Contact forces on a line: energy bounds for AAAABBB with masses 1 : 1

Particles on a continuous line, at zero total momentum, have H = Σpᵢ²/2mᵢ − Σgᵢⱼ δ(xᵢ − xⱼ), with ħ = 1, masses m_A = 1 and m_B = 1, and couplings g_AA = 1, g_AB = 4 and g_BB = 1. Like particles are bosons. Bound the bottom E of the spectrum of AAAABBB, and test its stability.

Bounds given as decimals are rounded outwards (lower ones down, upper ones up), and decimal values of ε down. Percentages come from the printed numbers.

Pairs. If the kinetic energy is shared out as Σaᵢⱼpᵢⱼ², with pᵢⱼ conjugate to xᵢ − xⱼ, each attractive pair contributes at least −g²/4a. With μ the reduced mass, the naive a = 1/(12μ) drops the pairs' overall motion, and Hall and Post's a = (mᵢ + mⱼ)/(2μΣm) does not. Their optimized version also mixes spectators' momenta into each pᵢⱼ (particles are numbered alphabetically). Percentages are gaps to the best upper bound, relative to its size.
The attractive pairs AA, AB and BB get a = (1/6, 1/6, 1/6) and E ≥ 6 × (−3/2) + 12 × (−24) + 3 × (−3/2) = −603/2 (182%), or a = (2/7, 2/7, 2/7) and E ≥ 6 × (−7/8) + 12 × (−14) + 3 × (−7/8) = −1407/8 (64%). With p₁₂ = (p₁ − p₂)/2, p₁₅ = (p₁ − p₅)/2 − (5/83)(p₂ + p₃ + p₄) + (1/166)(p₆ + p₇) and p₅₆ = (p₅ − p₆)/2, the shares can be a = (0.1107, 0.4134, 0.1020), rounded down, and E ≥ −137.1 (28%).

Orderings. Cut space into the orderings of the particles, and split each contact's g into shares y and y′ for the two orderings that meet there. In one ordering, give the particles numbers u that step up by y from left to right. Completing the squares |∂ᵢΨ + 2mᵢuᵢΨ|², with Σmu shifted to 0, absorbs those shares and leaves the energy ε = −2[Σmu² − (Σmu)²/Σm], so E ≥ min ε. One choice is y = g/2. Another is Barta's, 2mᵢuᵢ = −∂ᵢ ln ψ for ψ = exp(−Σκᵢⱼ|xᵢ − xⱼ|) with κ = μg, and then ε is ψ's local energy. Mirror images are counted together.
Here κ = 1/2 (AA), 2 (AB) and 1/2 (BB).
ordering | ε for y = g/2 | 2mu from ψ | its ε
AAAABBB | −278/7 | −15/2, −13/2, −11/2, −9/2, 7, 8, 9 | −343/2
AAABABB | −815/7 | −15/2, −13/2, −11/2, 3, −1/2, 8, 9 | −283/2
AAABBAB | −92 | −15/2, −13/2, −11/2, 3, 4, 7/2, 9 | −247/2
AAABBBA | −395/7 | −15/2, −13/2, −11/2, 3, 4, 5, 15/2 | −235/2
AABAABB | −740/7 | −15/2, −13/2, −1, −3/2, −1/2, 8, 9 | −247/2
AABABAB | −1343/7 | −15/2, −13/2, −1, −3/2, 4, 7/2, 9 | −211/2
AABABBA | −986/7 | −15/2, −13/2, −1, −3/2, 4, 5, 15/2 | −199/2
AABBAAB | −626/7 | −15/2, −13/2, −1, 0, 5/2, 7/2, 9 | −199/2
AABBABA | −929/7 | −15/2, −13/2, −1, 0, 5/2, 5, 15/2 | −187/2
AABBBAA | −62 | −15/2, −13/2, −1, 0, 1, 13/2, 15/2 | −199/2
ABAAABB | −587/7 | −15/2, −5, −5/2, −3/2, −1/2, 8, 9 | −235/2
ABAABAB | −1118/7 | −15/2, −5, −5/2, −3/2, 4, 7/2, 9 | −199/2
ABAABBA | −797/7 | −15/2, −5, −5/2, −3/2, 4, 5, 15/2 | −187/2
ABABAAB | −1193/7 | −15/2, −5, −5/2, 0, 5/2, 7/2, 9 | −187/2
ABABABA | −224 | −15/2, −5, −5/2, 0, 5/2, 5, 15/2 | −175/2
ABBAAAB | −530/7 | −15/2, −5, −4, 3/2, 5/2, 7/2, 9 | −199/2
BAAAABB | −356/7 | −9, −7/2, −5/2, −3/2, −1/2, 8, 9 | −247/2
BAAABAB | −815/7 | −9, −7/2, −5/2, −3/2, 4, 7/2, 9 | −211/2
BAABAAB | −122 | −9, −7/2, −5/2, 0, 5/2, 7/2, 9 | −199/2
Halving is limited by ABABABA, where u = (0, 2, 4, 6, 8, 10, 12) and E ≥ −2[364 − 42²/7] = −224 (109%). Barta's choice is limited by AAAABBB, and gives E ≥ −343/2 (60%).

Best shares. Maximizing min ε, with y + y′ ≥ g at each contact, is a convex problem, whose solution is rounded here. The last column compares its multipliers with the orderings' probabilities in the best one-term trial state, each rounded so that they add up to 1.
ordering | y | ε | probability
AAAABBB | 0.5, 0.5, 0.5, 4.26, 0.5, 0.5 | −107.6 | 0.041 / 0.031
AAABABB | 0.5, 0.5, 3.09, −0.26, 3.01, 0.5 | −107.5 | 0.049 / 0.040
AAABBAB | 0.5, 0.5, 3.37, 0.5, 0.99, 1.91 | −107.9 | 0.054 / 0.050
AAABBBA | 0.5, 0.5, 3.63, 0.5, 0.5, 2.09 | −107.6 | 0.055 / 0.056
AABAABB | 0.5, 2.04, 0.91, 0.5, 3.26, 0.5 | −107.6 | 0.053 / 0.048
AABABAB | 0.5, 2.24, 0.63, 2.01, 0.74, 2.08 | −107.8 | 0.060 / 0.059
AABABBA | 0.5, 2.45, 0.37, 2.35, 0.5, 1.92 | −107.6 | 0.063 / 0.066
AABBAAB | 0.5, 2.49, 0.5, 1.99, 0.5, 2.31 | −107.7 | 0.061 / 0.062
AABBABA | 0.5, 2.69, 0.5, 1.65, 1.11, 1.69 | −107.8 | 0.065 / 0.070
AABBBAA | 0.5, 2.89, 0.5, 0.5, 2.89, 0.5 | −107.5 | 0.030 / 0.033
ABAAABB | 1.08, 1.96, 0.5, 0.5, 3.46, 0.5 | −107.7 | 0.054 / 0.051
ABAABAB | 1.22, 1.76, 0.5, 2.28, 0.54, 2.22 | −107.7 | 0.062 / 0.063
ABAABBA | 1.38, 1.55, 0.5, 2.63, 0.5, 1.78 | −107.8 | 0.065 / 0.071
ABABAAB | 1.38, 1.51, 1.11, 1.72, 0.5, 2.46 | −107.6 | 0.063 / 0.067
ABABABA | 1.54, 1.31, 1.37, 1.37, 1.31, 1.54 | −107.5 | 0.034 / 0.038
ABBAAAB | 1.61, 0.5, 2.89, 0.5, 0.5, 2.62 | −107.6 | 0.060 / 0.063
BAAAABB | 2.92, 0.5, 0.5, 0.5, 3.67, 0.5 | −107.8 | 0.047 / 0.046
BAAABAB | 2.78, 0.5, 0.5, 2.54, 0.33, 2.39 | −107.5 | 0.055 / 0.056
BAABAAB | 2.62, 0.5, 1.46, 1.46, 0.5, 2.62 | −107.8 | 0.029 / 0.030
So E ≥ −107.9, and with six decimals in y, E ≥ −107.64 (0.52%, 0.2 s).

Upper bounds. The state exp(−Σ c × gap between neighbours) is continuous if each rate c depends only on the two groups that the gap separates, and an ordering then has weight Π1/c, as does its mirror image.
Barta's ψ has c = 15/2 (A|AAABBB), 9 (B|AAAABB), 14 (AA|AABBB), 25/2 (AB|AAABB), 17 (BB|AAAAB), 39/2 (AAA|ABBB), 15 (AAB|AABB), 33/2 (ABB|AAAB) and 24 (BBB|AAAA), and the weighted mean of its ε gives E ≤ −106.2. Rates (7.8, 8.8, 14, 13, 16, 19, 16, 17, 22) give −106.73, and a sum of six such terms gives −107.08 (13 s).

Result. The same method bounds the fragments, whose energies are the break-up thresholds. For the whole cluster, −107.64 ≤ E ≤ −107.08. The thresholds obey E(AAABBB) ≥ −71.62, E(AAAABB) ≥ −63.29, E(AAABB) + E(AB) ≥ −45.54 and E(AABBB) + E(AA) ≥ −41.79, and the rest are no lower than the last, so AAAABBB is stable by at least 35.